Quantum Max Cut on a graph with 7 vertices and 10 edges

On 7 qubits, hᵢⱼ = (1 − SWAPᵢⱼ)/2 projects on a singlet. Bound the top eigenvalue λ of Σ hᵢⱼ over the 10 edges 1–2, 1–5, 2–3, 3–4, 3–6, 3–7, 4–5, 5–6, 5–7, 6–7.

Bounds are rounded outwards (lower ones down, upper ones up). Percentages come from the printed bounds, and the share of λ that the matching achieves is rounded down.

Any state's score bounds λ from below. A maximum cut, {1,2,4,6,7} | {3,5}, misses 1–2, 6–7, and scores 8/2 as a product state. Singlets on the matching 1–5, 3–4, 6–7 leave 1/4 on the other edges, and score 3 + 7/4 = 4.75.

From above, a star of d edges has Σh ≤ (d+1)/2, so the positive parts of 2⟨h⟩ − 1 form a fractional matching. Its dual, yᵢ + yⱼ ≥ 1 with y = 1/2 on every vertex, gives λ ≤ (10 + 3.5)/2 = 6.75.

Squares of Hermitian operators are nonnegative, and expand by h² = h and {hᵢⱼ, hᵢₖ} = (hᵢⱼ + hᵢₖ − hⱼₖ)/2. Images are under the 4 symmetries generated by (6 7) and (1 2)(3 5).
  (4 − 3h₁₂ − 2h₁₅)² = 16 − 12h₁₂ − 9h₁₅ − 3h₂₅, weight 3, 2 images
  (3 − 2(h₃₄ + h₄₅))² = 9 − 6(h₃₄ + h₄₅) − 2h₃₅, weight 3
  (8 − 3(h₁₅ + h₅₆ + h₅₇) − 4h₄₅)² = 64 − 24(h₁₅ + h₅₆ + h₅₇) − 30h₄₅ − 6(h₁₄ + h₄₆ + h₄₇) − 4.5(h₁₆ + h₁₇ + h₆₇), weight 2, 2 images
  (3 − 2(h₃₆ + h₃₇ + h₆₇))² = 9 − 6(h₃₆ + h₃₇ + h₆₇), weight 5, 2 images
The weighted sum is ≥ 0, with constant 2×3×16 + 3×9 + 2×2×64 + 2×5×9 = 469. Dropping non-edges, each coefficient of −h should reach 78:
  1–2: 2×3×12 = 72, short by 6
  1–5, 2–3: 3×9 + 2×24 = 75, short by 3 each
  3–4, 4–5: 3×6 + 2×30 = 78
  3–6, 3–7, 5–6, 5–7: 2×24 + 5×6 = 78
  6–7: 2×2×4.5 + 2×5×6 = 78
Since h ≤ 1, λ ≤ (469 + 12)/78 < 6.1667.

Diagonalization certifies 5.57002 ≤ λ ≤ 5.57003. Measured from the lower end, the stars are 21% off and these squares 11%. At level k of a hierarchy, a semidefinite program finds the best sum of squares of degree-k polynomials in Paulis or swaps:
  Pauli level 1 (10 moments): λ ≤ 7.5447, 35% off
  swap level 1 (47 moments): λ ≤ 5.6158, 0.82% off
  Pauli level 2 (47 moments): λ ≤ 5.5790, 0.16% off
  swap level 2 (81 moments, 0.4 s): λ ≤ 5.57003, <0.001% off

Uncertified ⟨h⟩ at swap level 1 (in brackets, the top eigenstate), for one edge of each symmetry class: 0.93 (0.98) on 1–2, 0.38 (0.32) on 1–5, 0.69 (0.66) on 3–4, 0.58 (0.66) on 3–6, 0.23 (0.00) on 6–7. The relaxation puts 4.086 on the 10 pairs within {3…7}, where a total spin ≥ 1/2 allows (5 − 1)(5 + 3)/8 = 4. That constraint alone gives 5.5954, closing 45% of the gap.

Total spin 7/2 scores 0. For each lower total spin S, the top eigenvalue, and its bound from swap level 1 with ⟨hS²⟩ = S(S+1)⟨h⟩ imposed:
  S = 5/2, irrep [6,1], dimension 7 − 1 = 6: x/2 ≈ 2.896, where x² − 7x + 7 = 0; bound 2.896
  S = 3/2, irrep [5,2], dimension 21 − 7 = 14: x/2 ≈ 5.016, where x⁴ − 24x³ + 199x² − 660x + 696 = 0; bound 5.024
  S = 1/2, irrep [4,3], dimension 35 − 21 = 14: x/2 ≈ 5.570, where x² − 15x + 43 = 0; bound 5.586
Only S = 1/2 has a bound reaching λ.

By the printed squares alone, the matching achieves 4.75/6.1667 ≥ 77.0% of λ.